A moment bootstrap for the t–J–V model on a chain with pentagons and five sites per cell at n = 3/5

Spin-½ electrons move on an infinite one-dimensional lattice with sites A, B, C, D and E in each cell, and the operators c are projected so that no site is doubly occupied. Each cell's bonds, with the far end's cell offset in brackets, are of four types:
  α: A–C, D–E
  β: B–C, D–B(1)
  γ: C–D
  δ: C–D(1)
Coordination numbers are 1 for A and E, 2 for B, and 4 for C and D.

  H = Σ_bonds [−t T_ij + V n_i n_j + J(S_i·S_j − (1/4) n_i n_j)],

with T_ij = Σ_σ (c†_iσ c_jσ + h.c.), n_i = n_i↑ + n_i↓ and S_i the spin at i. Here t = −1, V = 0.5 and J = 1. There are n = 3/5 electrons per site, or 3 per cell, and e is the ground-state energy per site. Which families of operators raise the lower bound on e most?

Bounds on e are rounded outwards (lower ones down, upper ones up). Gaps and percentages come from the rounded bounds.

For any operators O_a, the matrix ⟨O_a† O_b⟩ is positive semidefinite. The expectation values (moments) of a ground state averaged over the symmetries of H obey this. So the least energy of all symmetric moments that do, and that have the given density, is a lower bound, which a sum of squares certifies. Sites are named by position, so B1 is site B of cell 1. The equations of motion
  [c↑(A0), H] = c↑(C0) + 0.25 n(C0) c↑(A0) + 0.5(S(C0)·σ c(A0))↑ − 0.5 n(A0) c↑(C0) + (S(A0)·σ c(C0))↑,
  [c↑(B1), H] = [c↑(D0) + c↑(C1)] + 0.25 [n(D0) + n(C1)] c↑(B1) + 0.5([S(D0) + S(C1)]·σ c(B1))↑ − 0.5 n(B1) [c↑(D0) + c↑(C1)] + (S(B1)·σ [c(D0) + c(C1)])↑,
  [c↑(C0), H] = [c↑(A0) + c↑(B0) + c↑(D0) + c↑(D1)] + 0.25 [n(A0) + n(B0) + n(D0) + n(D1)] c↑(C0) + 0.5([S(A0) + S(B0) + S(D0) + S(D1)]·σ c(C0))↑ − 0.5 n(C0) [c↑(A0) + c↑(B0) + c↑(D0) + c↑(D1)] + (S(C0)·σ [c(A0) + c(B0) + c(D0) + c(D1)])↑
suggest which O to try, with σ the Pauli matrices.

Positive density matrices on single bonds, kept throughout, give e ≥ −1.1329. At that optimum the amplitudes g = ⟨c†_i↑ c_j↑⟩ around site C have Σg² = 0.177² + 3 × 0.250² ≈ 0.219, above Pauli's limit ⟨n↑⟩(1 − ⟨n↑⟩) = 0.250 × 0.750 ≈ 0.188. Operators are taken from windows: those of radius 0 to 3, counted in bonds, around the sites C0 D1 hold 2, 8, 15 and 23 sites. Taking as O every c_i and c†_i in the largest window gives −0.9988. That optimum has Σg² = 0.199² + 0.186² + 0.135² + 0.136² ≈ 0.111. The site is empty, spin up or spin down with probabilities 0.351, 0.3245 and 0.3245, and Cauchy–Schwarz limits Σg² to 0.351 × 0.3245 ≈ 0.114. With windows of radius 0, 1, 2 and 3 this bound is −1.1329, −1.0150, −1.0016 and −0.9988.

Upper bounds come from trial states. Uncorrelated sites, filled at random, have energy 0.108. A Fermi sea with one fixed spin direction on each site (a net spin of 0.30 per site) gives e ≤ −0.4955. Matrix-product states of bond dimension 16, 40 and 100 give e ≤ −0.6288, −0.6482 and −0.6530. A gap is the distance from a lower bound to −0.6530, relative to the energy 0.108 + 0.6530 = 0.7610 gained over the uncorrelated sites.

Each round now tries every remaining family and keeps the best. One-site operators fill the window of radius 2, and the others that of radius 1, which has 7 bonds. Here a pair i, j is a bond; a triple i, j, k is any three connected sites; l is two bonds from i; ñ_i = n_i − 2/3. Adjoints and all spin components are included. The 5-site ρ is the density matrix of the sites A0 C0 D0 B1 D1. A ground state also has ⟨[H, O]⟩ = 0, which is tried for number-conserving O of low degree whose equation needs no new moments. Trials above a size limit were skipped. Each entry is the rise of the rounded lower bound, in percent of the distance 0.3458 from −0.9988 to the upper bound, and 0 stands for anything under 0.05.
family | new moments at first | round 1 | round 2 | round 3 | round 4 | round 5
{n_i, S_i, c†_i c_j} | 184 | 42.7 | 6.3 | 0.5 | 0.1 | not tried
c_i c_j | 24 | 0 | 1.2 | 0 | 0 | 0
ñ_i c_j | 158 | 36.6 | 7.5 | kept | kept | kept
S_i c_j | 185 | 71.2 | kept | kept | kept | kept
S_i S_j | 30 | 3.9 | 0 | 0 | 0 | 0
c_i c_j c_k | 288 | 0 | 0 | 0.8 | 0 | not tried
c_i c_l | 98 | 0 | 0 | 0.4 | 0 | not tried
S_i c_l | 481 | 0.1 | 3.4 | 6.2 | kept | kept
5-site ρ | 578 | 38.9 | 4.2 | 1.8 | 0.3 | kept
⟨[H, O]⟩ = 0 | 0 | no equations | no equations | 0.3 | 0.1 | 0.2
Once S_i c_j is in, the gain from S_i c_l grows from 0.1% to 3.4%. Most of what {n_i, S_i, c†_i c_j} offered in round 1 is also supplied by S_i c_j. Most of what 5-site ρ offered in round 1 is also supplied by S_i c_j.

In the ladder each row adds to those above it. The last columns are some uncertified means at one optimum. Sums and limits use their unrounded values.
added | moments | largest matrix | seconds for this solve alone | lower bound | gap | T_ij on β | S_i·S_j on β | T_ij on γ | S_i·S_j on γ | T_ij on δ | Σg² | its Cauchy–Schwarz limit
bonds only | 15 | 2 | <0.1 | −1.1329 | 63% | −1.000 | 0.000 | −1.000 | 0.000 | −1.000 | 0.219 | 0.125
c_i | 71 | 23 | <0.1 | −0.9988 | 45% | −0.743 | −0.192 | −0.540 | −0.284 | −0.544 | 0.111 | 0.114
S_i c_j | 256 | 37 | 0.1 | −0.7525 | 13% | −0.597 | −0.132 | −0.394 | −0.082 | −0.373 | 0.069 | 0.123
ñ_i c_j | 456 | 51 | 0.2 | −0.7267 | 9.7% | −0.562 | −0.162 | −0.341 | −0.120 | −0.315 | 0.063 | 0.123
S_i c_l | 1086 | 77 | 1 | −0.7052 | 6.9% | −0.578 | −0.147 | −0.343 | −0.075 | −0.331 | 0.064 | 0.124
5-site ρ | 1565 | 77 | 3 | −0.7043 | 6.7% | −0.577 | −0.148 | −0.341 | −0.074 | −0.334 | 0.064 | 0.124
⟨[H, O]⟩ = 0 | 1565 | 77 | 3 | −0.7037 | 6.7% | −0.583 | −0.141 | −0.341 | −0.075 | −0.332 | 0.064 | 0.124
all the others at once | 1907 | 77 | 5 | −0.7026 | 6.5% | −0.583 | −0.141 | −0.344 | −0.068 | −0.331 | 0.064 | 0.124

From the bound −0.7037 after round 5, leaving out c_i costs 0.1042; S_i c_j costs 0.0662; ñ_i c_j costs 0.0182; S_i c_l costs 0.0157; 5-site ρ costs 0.0010; ⟨[H, O]⟩ = 0 costs 0.0006.

The gap 0.0496 of the best bound splits among the terms of H by the difference of their uncertified means:
term | coefficient per site | mean in the bound | in the best trial state | part of the gap
T_ij on α bonds | 0.4 | −0.6750 | −0.6788 | −0.0015
S_i·S_j on α bonds | 0.4 | −0.1418 | −0.1250 | 0.0067
T_ij on β bonds | 0.4 | −0.5827 | −0.5252 | 0.0230
S_i·S_j on β bonds | 0.4 | −0.1409 | −0.1148 | 0.0104
n_i n_j on β bonds | 0.1 | 0.2467 | 0.2695 | 0.0023
S_i·S_j on γ bonds | 0.2 | −0.0676 | −0.0407 | 0.0054
S_i·S_j on δ bonds | 0.2 | −0.0633 | −0.0398 | 0.0047
n_i n_j on δ bonds | 0.05 | 0.2643 | 0.2474 | −0.0008
Four smaller terms, not listed, make up −0.0006.

Result: −0.7026 ≤ e ≤ −0.6530, a gap of 6.5%. The best mean-field energy found, −0.4955, is too high by 0.1575 to 0.2071.